Squares of differential operators for a quartic dispersion

(a) On the line, with p = −i d/dx, let H = p⁴ + (1/2)px²p + 6x⁴ + x². Enclose E₀, the infimum of ⟨H⟩.
(b) As in (a), with H = p⁴ + px²p + 6x⁴ + x².
(c) As in (a), with H = p⁴ + 4px²p + 6x⁴ + x².

Bounds are rounded outwards (lower ones down, upper ones up). Gaps and percentages come from the rounded numbers as printed.

(a) H is real, so take ψ real. Products are reduced by parts: ∫fψψ′ = −½∫f′ψ², ∫fψ′ψ″ = −½∫f′ψ′² and ∫fψψ″ = ∫(½f″ψ² − fψ′²).

The squares
  ‖ψ″ − (1/4)x²ψ + ψ‖² = ⟨p⁴ + (1/2)px²p − 2p² + (1/16)x⁴ − (1/2)x² + 1/2⟩
  (95/16)‖x²ψ − (20/57)ψ‖² = ⟨(95/16)x⁴ − (25/6)x² + 125/171⟩
  2‖ψ′ + (5/3)xψ‖² = ⟨2p² + (50/9)x² − 10/3⟩
  (1/9)‖xψ‖² = ⟨(1/9)x²⟩
add up to ⟨H − 719/342⟩, so E₀ ≥ 719/342 > 2.102.

Mixing xψ′ into the squares does better:
  ‖ψ″ + (73/30)x²ψ + (23/10)xψ′ + (37/30)ψ‖² = ⟨p⁴ + (127/300)px²p − (143/30)p² + (5329/900)x⁴ − (9709/900)x² + 799/225⟩
  (71/900)‖x²ψ + (63/71)xψ′ − (31/71)ψ‖² = ⟨(441/7100)px²p + (71/900)x⁴ − (251/900)x² + 1457/31950⟩
  (31/2130)‖xψ′ − (13/31)ψ‖² = ⟨(31/2130)px²p + 286/33015⟩
  (143/30)‖ψ′ + (227/143)xψ‖² = ⟨(143/30)p² + (51529/4290)x² − 227/30⟩
  (79/1430)‖xψ‖² = ⟨(79/1430)x²⟩
These add up to ⟨H − 614/155⟩, so E₀ ≥ 614/155 > 3.961.

The state e^(−3x²/4) has ⟨p⁴⟩ = 27/16, ⟨px²p⟩ = 3/4, ⟨x⁴⟩ = 1/3 and ⟨x²⟩ = 1/3, so E₀ ≤ 27/16 + 3/8 + 2 + 1/3 = 211/48 < 4.396.

The state (1 − x²/5)e^(−3x²/5) has ⟨p⁴⟩ = 423/205, ⟨px²p⟩ = 131/164, ⟨x⁴⟩ = 1475/5904 and ⟨x²⟩ = 145/492, so E₀ ≤ 423/205 + 131/328 + 1475/984 + 145/492 = 10471/2460 < 4.257.

So 3.961 ≤ E₀ ≤ 4.257, a gap of 7.6% of the height above the least value of H's Weyl symbol (3.92). Numerically (uncertified) E₀ ≈ 4.1726. On the same scale the lower bounds 2.102 and 3.961 miss it by 53% and 5.4%, and the upper bounds 4.396 and 4.257 by 5.7% and 2.2%.

(b) The squares
  ‖ψ″ − (1/2)x²ψ + ψ‖² = ⟨p⁴ + px²p − 2p² + (1/4)x⁴ − x²⟩
  (23/4)‖x²ψ − (22/69)ψ‖² = ⟨(23/4)x⁴ − (11/3)x² + 121/207⟩
  2‖ψ′ + (5/3)xψ‖² = ⟨2p² + (50/9)x² − 10/3⟩
  (1/9)‖xψ‖² = ⟨(1/9)x²⟩
add up to ⟨H − 569/207⟩, so E₀ ≥ 569/207 > 2.74.

Mixing xψ′ into the squares does better:
  ‖ψ″ + (61/25)x²ψ + (12/5)xψ′ + (32/25)ψ‖² = ⟨p⁴ + (22/25)px²p − (124/25)p² + (3721/625)x⁴ − (7076/625)x² + 2154/625⟩
  (29/625)‖x²ψ + (40/29)xψ′ − (27/29)ψ‖² = ⟨(64/725)px²p + (29/625)x⁴ − (174/625)x² + 1809/18125⟩
  (23/725)‖xψ′ + (20/23)ψ‖² = ⟨(23/725)px²p − 12/3335⟩
  (124/25)‖ψ′ + (197/124)xψ‖² = ⟨(124/25)p² + (38809/3100)x² − 197/25⟩
  (251/3100)‖xψ‖² = ⟨(251/3100)x²⟩
These add up to ⟨H − 2494/575⟩, so E₀ ≥ 2494/575 > 4.33.

The state e^(−3x²/4) has ⟨p⁴⟩ = 27/16, ⟨px²p⟩ = 3/4, ⟨x⁴⟩ = 1/3 and ⟨x²⟩ = 1/3, so E₀ ≤ 27/16 + 3/4 + 2 + 1/3 = 229/48 < 4.78.

The state (1 + x²/4)e^(−x²) has ⟨p⁴⟩ = 179/97, ⟨px²p⟩ = 299/388, ⟨x⁴⟩ = 451/1552 and ⟨x²⟩ = 367/1164, so E₀ ≤ 179/97 + 299/388 + 1353/776 + 367/1164 = 10883/2328 < 4.68.

So 4.33 ≤ E₀ ≤ 4.68, a gap of 8.5% of the height above the least value of H's Weyl symbol (4.10). Numerically (uncertified) E₀ ≈ 4.595. On the same scale the lower bounds 2.74 and 4.33 miss it by 45% and 6.5%, and the upper bounds 4.78 and 4.68 by 4.5% and 2.1%.

(c) The squares
  ‖ψ″ − 2x²ψ + (4/3)ψ‖² = ⟨p⁴ + 4px²p − (8/3)p² + 4x⁴ − (16/3)x² − 20/9⟩
  2‖x²ψ − (1/2)ψ‖² = ⟨2x⁴ − 2x² + 1/2⟩
  (8/3)‖ψ′ + (7/4)xψ‖² = ⟨(8/3)p² + (49/6)x² − 14/3⟩
  (1/6)‖xψ‖² = ⟨(1/6)x²⟩
add up to ⟨H − 115/18⟩, so E₀ ≥ 115/18 > 6.388.

Mixing xψ′ into the squares does better:
  ‖ψ″ + (61/25)x²ψ + (74/25)xψ′ + (39/25)ψ‖² = ⟨p⁴ + (2426/625)px²p − (152/25)p² + (3721/625)x⁴ − (8784/625)x² + 337/125⟩
  (29/625)‖x²ψ + (36/29)xψ′ − ψ‖² = ⟨(1296/18125)px²p + (29/625)x⁴ − (166/625)x² + 13/125⟩
  (34/725)‖xψ′‖² = ⟨(34/725)px²p⟩
  (152/25)‖ψ′ + (241/152)xψ‖² = ⟨(152/25)p² + (58081/3800)x² − 241/25⟩
  (27/760)‖xψ‖² = ⟨(27/760)x²⟩
These add up to ⟨H − 171/25⟩, so E₀ ≥ 171/25 = 6.84.

The state e^(−3x²/4) has ⟨p⁴⟩ = 27/16, ⟨px²p⟩ = 3/4, ⟨x⁴⟩ = 1/3 and ⟨x²⟩ = 1/3, so E₀ ≤ 27/16 + 3 + 2 + 1/3 = 337/48 < 7.021.

So 6.840 ≤ E₀ ≤ 7.021, a gap of 3.6% of the height above the least value of H's Weyl symbol (4.98). Numerically (uncertified) E₀ ≈ 6.9838. On the same scale the lower bounds 6.388 and 6.840 miss it by 12% and 2.9%, and the upper by 0.75%.